An off-centre donor in a parabolic dot

The confinement has ω_x = 0.25, ω_y = 0.25 and ω_z = 0.25. In effective atomic units and without spin, H = ½p² + 0.03125x² + 0.03125y² + 0.03125(z − 3)² − 1/r. Enclose E, the lowest level with L_z = m = 1, in the 3D continuum.

Bounds, including intermediate ones, are rounded outwards (lower ones down, upper ones up), and each ε up to which W ≥ 0 is proved is rounded down. Gaps and percentages come from the printed numbers.

Expanded, H = H₀ − 1/r with H₀ = ½p² + 0.03125ρ² + 0.03125z² − 0.1875z + 9/32, where ρ² = x² + y². Its transverse frequency is 0.25. Its spectrum in the sector starts at E₀ = 2·0.25 + 0.5·0.25 = 0.625.

Dropping the harmonic terms leaves the Coulomb level n = 2, so E ≥ −1/8. The tangent 0.03125ρ² ≥ 0.1899 − 0.28875/ρ² turns |m| = 1 into 0.65 and n into 1.65, so dropping the well in z, E ≥ 0.0062. Giving 0.26p² to the attraction puts its level n = 2 at −0.125/0.52. Then H₀ − 0.26p² starts at 0.625·√0.48 ≥ 0.4330. Together, E ≥ 0.1926. From above, the trial function r e^(−λr) with nℓ = 2p has ⟨H⟩ = 0.5λ² − 0.5λ + 9/32 + (15/64)/λ², and λ = 0.99 gives E ≤ 0.5155.

To prove E ≥ ε, show that H − ε has no negative eigenvalue. For a share t of the kinetic energy, write H − ε = [t(p² + λ²)/2 − 1/r] + W. The bracket is diagonal in the Sturmians, which are Coulomb functions with the common exponent λ and ⟨1/r⟩ = 1. Its entries are tλn − 1, with n = radial nodes + ℓ + 1, so only the first few are negative. If W ≥ 0, then W ≥ WP(PWP)⁻¹PW for any projector P (Aronszajn), and with P on a few Sturmians that leaves a finite matrix. For one function φ, with w = ⟨s, Wφ⟩ on each Sturmian s, the determinant changes sign, so that one negative eigenvalue is lifted, if ⟨φ, Wφ⟩ + Σw²/(tλn − 1) < 0. Sturmians left out of a table have w = 0.

Take t = 0.32, λ = 1.2 and ε = 0.281. Then H₀ − 0.16p² starts at 0.625·√0.68 ≥ 0.51538. That is at least ε + tλ²/2 = 0.5114, so W ≥ 0. For the single Sturmian φ with nℓ = 2p,
  Wφ = [1.632/r − 0.71975 + 0.03125ρ² + 0.03125z² − 0.1875z]φ.
The table has each operator's element between s and φ at λ = 1. By scaling, w is their sum with the weights −0.71975/1.2 ≈ −0.599792, 0.03125/1.2³ ≈ 0.0180845, 0.03125/1.2³ ≈ 0.0180845 and −0.1875/1.2² ≈ −0.130208, plus 1.632 for s = φ.
s (nℓ) | overlap | ρ² | z² | z | w | tλn − 1 | w²/(tλn − 1)
2p | 2 | 12 | 3 | 0 | 0.70368 | −0.232 | −2.1343
3p | −1 | −18 | −9/2 | 0 | 0.19289 | 0.152 | 0.24478
3d | 0 | 0 | 0 | 3 | −0.39062 | 0.152 | 1.0038
4p | 0 | 18√10/5 | 9√10/10 | 0 | 0.25735 | 0.536 | 0.12356
4d | 0 | 0 | 0 | −√6/2 | 0.15947 | 0.536 | 0.047445
4f | 0 | −8√15/5 | 8√15/5 | 0 | 0 | 0.536 | 0
5p | 0 | −6√5/5 | −3√5/10 | 0 | −0.060657 | 0.92 | 0.00400
5f | 0 | 2√30/5 | −2√30/5 | 0 | 0 | 0.92 | 0
The last column and ⟨φ, Wφ⟩ = 0.70368 add up to −0.0070 < 0. That lifts the bracket's only negative entry, so E ≥ 0.281.

A mixture φ = Σ c·s does better, at t = 0.32, λ = 1.1 and ε = 0.311. Then H₀ − 0.16p² starts at 0.625·√0.68 ≥ 0.51538. That covers ε + tλ²/2 = 0.5046. With ⟨X⟩ for ⟨s, Xφ⟩ at λ = 1.1,
  w = ⟨s, Wφ⟩ = 0.748·n·c − 0.63475⟨1⟩ + 0.03125⟨ρ²⟩ + 0.03125⟨z²⟩ − 0.1875⟨z⟩.
s (nℓ) | c | ⟨1⟩ | ⟨ρ²⟩ | ⟨z²⟩ | ⟨z⟩ | w | tλn − 1 | w²/(tλn − 1)
2p | 15 | 30.00 | 162.6 | 46.47 | 14.88 | 7.141 | −0.296 | −172.3
3p | −3 | −20.38078 | −256.6394 | −78.70900 | −22.31405 | −0.09105 | 0.056 | 0.15
3d | 6 | 16.3636 | 108.189 | 81.1420 | 51.1163 | −0.5905 | 0.056 | 6.227
4p | −1 | 0.6758 | 151.7 | 56.33 | 14.11 | 0.4343 | 0.408 | 0.46
4d | 0 | −6.680 | −132.5 | −99.38 | −28.96 | 2.424 | 0.408 | 14.40
4f | 1 | 3.636 | −53.97 | 121.6 | 30.73 | −2.964 | 0.408 | 21.53
5p | 0 | 1.9285 | 3.2218 | −12.208 | −3.3264 | −0.8812 | 0.76 | 1.022
5d | 0 | 0 | 70.83 | 53.12 | 0.6501 | 3.752 | 0.76 | 18.52
5f | 0 | −1.2856 | −7.6219 | −64.098 | −10.864 | 0.6118 | 0.76 | 0.49
5g | 0 | 0 | −72.29 | 72.29 | 8.555 | −1.604 | 0.76 | 3.385
6p | 0 | 0 | −38.53 | −4.715 | 0 | −1.351 | 1.112 | 1.641
6d | 0 | 0 | −14.46 | −10.84 | 2.249 | −1.212 | 1.112 | 1.321
6f | 0 | 0 | 29.64 | 4.169 | 0 | 1.057 | 1.112 | 1.0
6g | 0 | 0 | 22.86 | −22.86 | −2.705 | 0.5072 | 1.112 | 0.23
7p | 0 | 0 | 11.29 | 2.045 | 0 | 0.4167 | 1.464 | 0.12
7f | 0 | 0 | −9.340 | 3.167 | 0 | −0.1929 | 1.464 | 0.025
Here Σ cw = 100.4 and the last column sums to −101.8. Their total is negative, so E ≥ 0.311.

Now P takes all Sturmians with n ≤ N. The upper bound is Rayleigh–Ritz's in the same shells, with its own λ, and both are checked in interval arithmetic.
N | functions | λ | t | lower | upper | gap/binding | seconds, given λ
2 | 1 | 1.2 | 0.32 | 0.281 | 0.52 | 0.80 | 0.02
3 | 3 | 1.3 | 0.268 | 0.308 | 0.390 | 0.27 | 0.02
4 | 6 | 1.5 | 0.21 | 0.3185 | 0.347 | 0.095 | 0.02
6 | 15 | 1.5 | 0.2066 | 0.32420 | 0.3270 | 0.0093 | 0.03
8 | 28 | 1.5 | 0.2062 | 0.324735 | 0.32496 | 7.5e-4 | 0.04
11 | 55 | 2 | 0.1292 | 0.3247986 | 0.3248058 | 2.4e-5 | 0.07
15 | 105 | 2.5 | 0.08714 | 0.32480250 | 0.32480264 | 4.7e-7 | 0.2
The binding energy obeys 0.30019736 ≤ E₀ − E ≤ 0.30019750, and relative gaps use its lower end. The earlier lower bounds fall short of the best upper one by 150% (free atom), 106% (tangent), 44% (shared kinetic energy), 15% (one-function projection) and 4.6% (mixture).

Keeping only the lowest angular momenta, at N = 11 and the same λ, with t searched afresh:
max ℓ | its weight in ψ at N = 15 (uncertified) | lower | upper
1 | 0.5807 | 0.229 | 0.49
2 | 0.3172 | 0.306 | 0.371
3 | 0.0848 | 0.3229 | 0.336
4 | 0.0151 | 0.32460 | 0.3268
5 | 0.0020 | 0.324785 | 0.32508

At N = 11 and λ = 2, a small t leaves more Sturmians with tλn < 1, and a large t makes W ≥ 0 fail sooner:
t | 1/(tλ) | W ≥ 0 is proved up to ε = | lower
0.01 | 50.0 | 0.6018 | none found
0.03 | 16.7 | 0.5555 | none found
0.07 | 7.14 | 0.4627 | 0.324727
0.1292 | 3.87 | 0.3248 | 0.3247986
0.25 | 2.00 | 0.0412 | 0.041

The best Ritz function's moments (uncertified), with the first trial's in brackets, are ⟨1/r⟩ ≈ 0.350 (0.495), ⟨ρ²⟩ ≈ 6.50 (6.12), ⟨z²⟩ ≈ 5.97 (1.53) and ⟨z⟩ ≈ 1.99 (0).

Other levels, bounded the same way:
sector | level | lower | upper | level − E ≥ | ≤
m = 0 | 1 | −0.18544 | −0.18543 | −0.51025 | −0.51023
m = 2 | 1 | 0.62868 | 0.62869 | 0.30387 | 0.30389

Varying the offset, which leaves E₀ the same:
offset | binding at least | at most
0.3 | 0.41692 | 0.41695
1.8 | 0.37046 | 0.37051
3 | 0.30019 | 0.30020
3.9 | 0.24610 | 0.24611